He₂³⁺ at a bond length of 6, lowest πu state: finding a lower bound with a short, complete proof

An electron moves around two fixed nuclei on the z axis: A, of charge 2, at z = −3, and B, of charge 2, at z = 3. Its distances are a from A and b from B. E is the lowest level with angular momentum 1 about the z axis. In atomic units, without the constant Coulomb energy between A and B,
  H = −∇²/2 + V, with V = −2/a − 2/b.
A large variational calculation gives a computed E, which guides the searches but is not used in the proofs. The task is to prove a lower bound without a basis set, and to find an upper bound.

The configurations are |a − b| ≤ 6 ≤ a + b. Let c = (a² + b² − 36)/(2ab), the cosine of the angle between the directions to A and B. The lowest state is unique and has no nodes beyond those that its symmetry forces, so it is χ times a function of a and b that is symmetric in a and b, where χ = x + iy. As ∇²χ = 0, ∇²(χf) = χΔf, where Δf = ∇²f + 2∇χ·∇f/χ. Then
  |∇a|² = 1, |∇b|² = 1, ∇a·∇b = c, Δa = 4/a, Δb = 4/b.

The local energy of φ = χ exp(−S) is
  W = Hφ/φ = V + ΔS/2 − |∇S|²/2.
For any state ψ of this form, integration by parts gives ⟨ψ|H − W|ψ⟩ = ∫|∇ψ − ψ∇φ/φ|²/2 ≥ 0, so E ≥ inf W (Barta's inequality). Here S must be finite inside the region. It may have cusps, but no kink across a surface, which would add a delta function to W. To be checked by hand, the proof must be short, so allow at most 30 terms in the numerator of W minus a constant, as one fraction in a and b. Limits are for ε → 0⁺. Proved bounds are rounded outwards, the window comes from the printed bounds, and its percentage is rounded up.

A beam search adds simple terms to S one at a time, within that limit, with constants sized from the variational calculation. At each step it keeps up to three forms of S, judged by their gap to the computed E and the length of the numerator, and in all it tries about 20. The steps below retrace the winning form, and show in hindsight that all but the last fall short of the final bound. Each new term is compared with others that are picked afterwards, from those that do clearly worse, or from the best few of those that are too long for the search.

Start with S = α(a + b), for which
  W = 2(α − 1)/a + 2(α − 1)/b − α² − α²c.
A search over simple configurations finds a few that bound inf W from above.
  At a = 6 + ε, b = ε (at B), εW tends to C₁ = 2α − 2, which must not be negative.
  At a = 7, b = 1 (on the axis, on the side of B), W is W₁ = −2α² + 16α/7 − 16/7.
So inf W ≤ W₁ + C₁ = −2α² + 30α/7 − 30/7 = −195/98 − (14α − 15)²/98. Whatever the coefficients, that is at most −1.9.

Some candidates for a term βf, with all the coefficients optimized (computed):
  f | terms in the numerator | best β | inf W
  (a − b)⁶ | 42 | −0.000017 | −1.11
  ab/(a + b) | 20 | 1.4 | −0.96
  1/(a² + b²) | 46 | no gain (meaning under about 1% of what is left to gain)
  ln(20 + ab) | 20 | 4.6 | −1.02
  (a − b)² | 11 | −0.044 | −0.90
The winning form has f = (a − b)², for which Δf = 20 − 8a/b − 8b/a − 4c, so that S = α(a + b) + β(a − b)².
The optimum has α ≈ 0.587 and β ≈ −0.0439, and gives inf W ≈ −0.897. To leave room to round the coefficients, aim for E ≥ −0.9.

Round the coefficients to fractions one at a time, optimizing the rest again. Repeat with larger denominators, and keep the shortest proof found. With S = 29(a + b)/50 − 9(a − b)²/200,
  ∂S/∂a = 29/50 − 9(a − b)/100
  ∂S/∂b = 29/50 + 9(a − b)/100
  ΔS = 58/(25a) + 58/(25b) − 9/10 + 9a/(25b) + 9b/(25a) + 9c/50
Multiply W + 0.9 by D = 20000ab, which is positive, one part at a time:
  D(V + 0.9) = −40000a − 40000b + 18000ab
  DΔS/2 = −32400 + 23200a + 23200b + 4500a² − 9000ab + 4500b²
  D|∇S|²/2 = ab(58 − 9a + 9b)² + (58 + 9a − 9b)(58 − 9a + 9b)(−36 + a² + b²) + ab(58 + 9a − 9b)²
    = −121104 + 6280a² + 896ab + 6280b² − 81a⁴ + 324a³b − 486a²b² + 324ab³ − 81b⁴
  N = D(W + 0.9) = 88704 − 16800a − 16800b − 1780a² + 8104ab − 1780b² + 81a⁴ − 324a³b + 486a²b² − 324ab³ + 81b⁴
W is lowest near a = 5.9, b = 1.6, so try simple squares, including some that are small there, along with factors that can't be negative in any configuration, and choose among them by linear programming:
  N = 81(18 − a² + 2ab − b²)² + 280(15 − 2a − 2b)² + 15(6 + a + b)(−6 + a + b) + a² + 2ab + b²
In the final forms, every term is a product of squares and of factors that are nonnegative in the allowed ranges, so W ≥ −0.9 everywhere, and E ≥ −0.9.

For an upper bound, try ψ = χP exp(−S), with S = α(a + b) and P a polynomial. With the parameters optimized (computed), a constant polynomial gives −0.7984.
For one more term in it, eight candidates are tried. The best, and a few of those that do clearly worse, would give:
  a + b: −0.7985
  (a − b)²: −0.8491
  a³ + b³: −0.8394
  ab: −0.8042
  a⁴ + b⁴: −0.8475
Keep (a − b)².
The other seven are tried for the next term, and are listed in the same way:
  (a − b)⁴: −0.8530
  a⁴ + b⁴: −0.8492
  ab: −0.8492
Keep (a − b)⁴.

Take S = 4(a + b)/7 and P = 513 + 30(a − b)² + (a − b)⁴. By the variational principle E ≤ ⟨WP² + |∇P|²/2⟩/⟨P²⟩, where ⟨X⟩ is the mean of X with weight |χ|² exp(−2S). Here
  W = V + ΔS/2 − |∇S|²/2 = −6/(7a) − 6/(7b) − 16(1 + c)/49
  P² = 263169 + 30780a² − 61560ab + 30780b² + 1926a⁴ − 7704a³b + 11556a²b² − 7704ab³ + 1926b⁴ + 60a⁶ − 360a⁵b + 900a⁴b² − 1200a³b³ + 900a²b⁴ − 360ab⁵ + 60b⁶ + a⁸ − 8a⁷b + 28a⁶b² − 56a⁵b³ + 70a⁴b⁴ − 56a³b⁵ + 28a²b⁶ − 8ab⁷ + b⁸
  |∇P|²/2 = 8(15 + a² − 2ab + b²)²(6 + a − b)(6 − a + b)(a − b)²/(ab)
Put a = 3(λ + μ) and b = 3(λ − μ). The volume element times |χ|² is proportional to (1 − μ²)(λ² − 1)(λ² − μ²), with μ from −1 to 1 and λ from 1 to ∞. Every integrand is then a polynomial times exp(−kλ), and the integrals Aₙ of λⁿ exp(−kλ) obey Aₙ = A₀ + nAₙ₋₁/k.
With the exact means, ⟨P²⟩ ≈ 748720 and ⟨WP² + |∇P|²/2⟩ ≈ −638550, which proves E ≤ −0.8528.

Together, −0.9 ≤ E ≤ −0.8528, a window of 0.0472. The continuum for this symmetry starts at 0, so the state is bound, and the window is at most 5.6% of its binding energy.